Relaxation rate of a birth–death process with stimulated and spontaneous emission

A count n = 0, 1, 2, … rises by one at rate b(n) = (n + 1) (stimulated and spontaneous emission) and falls by one at rate d(n) = 3n + 20n/(n² + 9) (decay + substrate-inhibited removal). Bound the generator's gap Δ, with no cut-off on n.

Bounds are rounded outwards (lower ones down, upper ones up), and the constant B in Hardy's inequality is rounded up. Percentages come from the printed bounds.

For any observable f, the differences f(n+1) − f(n) decay under a tridiagonal matrix whose row n is −d(n), a(n) = b(n) + d(n+1), −b(n+1). Constants drop out, so its lowest level is Δ. A positive trial vector with successive ratios v(n) gives Chen's Barta-type bound Δ ≥ inf κ(n), κ = a(n) − d(n)/v(n−1) − b(n+1)v(n).
With v = 1, κ = (2n⁴ + 4n³ + 18n² + 16n + 360)/[(n² + 9)(n² + 2n + 10)], and runs 4, 40/13, 88/39, 28/15, 148/85, 88/51, 152/87, 1.78, …. Its least value is at n = 5, so Δ ≥ 88/51.
With v = 4/3, κ = (5n⁵ + 26n⁴ + 187n³ + 274n² + 1098n + 3600)/[12(n² + 9)(n² + 2n + 10)], and runs 10/3, 173/52, 83/26, 197/60, 301/85, 3.88, …. Its least value is at n = 2, so Δ ≥ 83/26.

From π(n+1)/π(n) = b(n)/d(n+1), the equilibrium π runs 0.794, 0.159, 0.035, 0.0085, 0.0022, …, with median 0. Hardy's inequality gives Δ ≥ 1/(4B), where B is the largest product of a tail's probability and the resistance Σ1/(πb) between it and the median. From the unrounded π, the largest is 0.2055 × 1.259 for n ≥ 1. So Δ ≥ 1/(4 × 0.259) ≥ 0.965.

To force κ ≥ x, take p(n) = b(n+1)v(n) from the pivots p(n) = a(n) − x − b(n)d(n)/p(n−1):
n | b | d | a | p at x = 3.35, rounded down | at 3.37, up
0 | 1 | 0 | 6 | 2.65 | 2.63
1 | 2 | 5 | 144/13 | 3.95 | 3.91
2 | 3 | 118/13 | 46/3 | 5.08 | 5
3 | 4 | 37/3 | 19.2 | 6.13 | 5.97
4 | 5 | 15.2 | 390/17 | 7.19 | 6.85
5 | 6 | 305/17 | 80/3 | 8.34 | 7.59
6 | 7 | 62/3 | 882/29 | 9.71 | 7.99
7 | 8 | 679/29 | 2496/73 | – | 7.38
8 | 9 | 1912/73 | 38 | – | 2.69
9 | 10 | 29 | 4560/109 | – | −69.3
As p(6) ≥ (6/5)b(7), continue with v = 6/5. Then κ(7 + j) − 3.35 ≥ (18j⁵ + 561j⁴ + 7220j³ + 45955j² + 136162j + 134714)/[60(j² + 16j + 73)(j² + 14j + 58)] ≥ 0, so Δ ≥ 3.35. The pivot −69.3 shows that a finite block has a level at or below 3.37, so Δ ≤ 3.37.

The same two tests, with x optimized:
pivots kept | tail v | Δ ≥ | Δ ≤ | width over the best upper bound | seconds
2 | 7/5 | 3.24 | 4.49 | 37% | 0.1
5 | 11/9 | 3.347 | 3.51 | 4.9% | 0.2
7 | 8/7 | 3.3586 | 3.397 | 1.1% | 0.2
9 | 11/10 | 3.35995 | 3.3685 | 0.25% | 0.1
11 | 11/10 | 3.36001 | 3.3619 | 0.056% | 0.1
14 | 11/10 | 3.36008 | 3.36023 | 0.0045% | 0.1
16 | 21/20 | 3.36009 | 3.36012 | <0.001% | 0.1

So 3.36009 ≤ Δ ≤ 3.36012, a width of under 0.001% of the upper bound. Hardy reaches 29% of that bound, and v = 4/3 reaches 95%. The test function n has ⟨b⟩/Var n ≈ 1.27/0.366, about 1.03 times that bound (uncertified).